The Neumann gap of an undecomino

· · A B
C D E ·
F G H I
J K · ·

With ∂ψ/∂n = 0 on the boundary of these 11 unit squares, the continuum −∇² has λ₁ = 0. Bound λ₂. Refine the bounds with high-order elements.

Bounds are rounded outwards (lower ones down, upper ones up). Widths come from the printed bounds.

Let m be the mean of ψ on a square. Over adjacent pairs, Σ(m − m′)² ≤ ∫|∇ψ|², and the variance within the squares is at most ∫|∇ψ|²/π². Adding the variances between and within them gives 1/λ₂ ≤ 1/a + 1/π², where a is the gap of the squares' graph Laplacian.

Dropping CF, EH and JK leaves a tree. Join every pair of squares by its path. By Cauchy–Schwarz, 11/a is at most the largest total length of the paths through one link.

link | smaller side | sizes | each side's summed distances to it | total length
DG | ABCDE | 5, 6 | 7, 7 | 5×6 + 6×7 + 5×7 = 107
DE | ABE | 3, 8 | 3, 14 | 3×8 + 8×3 + 3×14 = 90
AE | AB | 2, 9 | 1, 22 | 2×9 + 9×1 + 2×22 = 71
FG | FJ | 2, 9 | 1, 16 | 2×9 + 9×1 + 2×16 = 59
GH | HI | 2, 9 | 1, 16 | 2×9 + 9×1 + 2×16 = 59
AB | B | 1, 10 | 0, 31 | 10 + 31 = 41
FJ | J | 1, 10 | 0, 25 | 10 + 25 = 35
HI | I | 1, 10 | 0, 25 | 10 + 25 = 35
CD | C | 1, 10 | 0, 19 | 10 + 19 = 29
GK | K | 1, 10 | 0, 18 | 10 + 18 = 28

So a ≥ 11/107 and λ₂ ≥ 0.101. The full Laplacian has the diagonal (2, 1, 2, 3, 3, 3, 4, 3, 1, 2, 2). With 0.292 taken off it, the pivots are 1.71, 0.123, 1.71, 2.12, −1.15, 2.03, 2.76, 3.48, 0.420, 1.10, 0.0068. Only E's is negative, so a > 0.292 and λ₂ ≥ 0.283. From above, try a bilinear ψ with these corner values:

  ·   ·  18  20  22
 −8  −4   8  16  23
 −9  −6   0   3   3
−12 −10  −6   1   3
−13 −12 −11   ·   ·

Summed from A to K, ∫|∇ψ|² = (480 + 160 + 88 + 672 + 868 + 112 + 304 + 262 + 16 + 28 + 120)/6 = 1555/3, ∫ψ² = (8880 + 14836 + 1684 + 336 + 2068 + 3136 + 1240 + 136 + 232 + 4984 + 3480)/36 = 10253/9 and ∫ψ = 1. Without its mean, ψ gives λ₂ ≤ 0.456. On triangles of diameter h, Crouzeix–Raviart elements with Liu's correction, and conforming linear ones, give these lower and upper bounds:

h | edges | lower | upper | width/upper | time
1 | 75 | 0.340 | 0.459 | 26% | 8 ms
1/2 | 282 | 0.369 | 0.416 | 11% | 10 ms
1/4 | 1092 | 0.382 | 0.400 | 4.5% | 30 ms
1/8 | 4296 | 0.3873 | 0.3943 | 1.8% | 0.2 s (also bounding λ₃ to λ₆)

The finest mesh also proves λ₃ ≥ ρ = 0.701. For a normalized trial state u of energy Λ < ρ and a field σ with div σ = −Λu and σ·n = 0 on the walls, let η² = ∫|σ − ∇u|². Lehmann–Goerisch gives 1/λ₂ ≤ 1/Λ + ρη²/(Λ²(ρ − Λ)).

degree | triangles | η² | lower | upper Λ | width/upper | time
2 | 44 | 0.013 | 0.371 | 0.400 | 7.3% | 9 ms
3 | 140, graded | 0.00017 | 0.39043 | 0.39082 | 0.10% | 20 ms
4 | 236, graded | 4.6×10⁻⁶ | 0.390689 | 0.3907002 | 0.0029% | 40 ms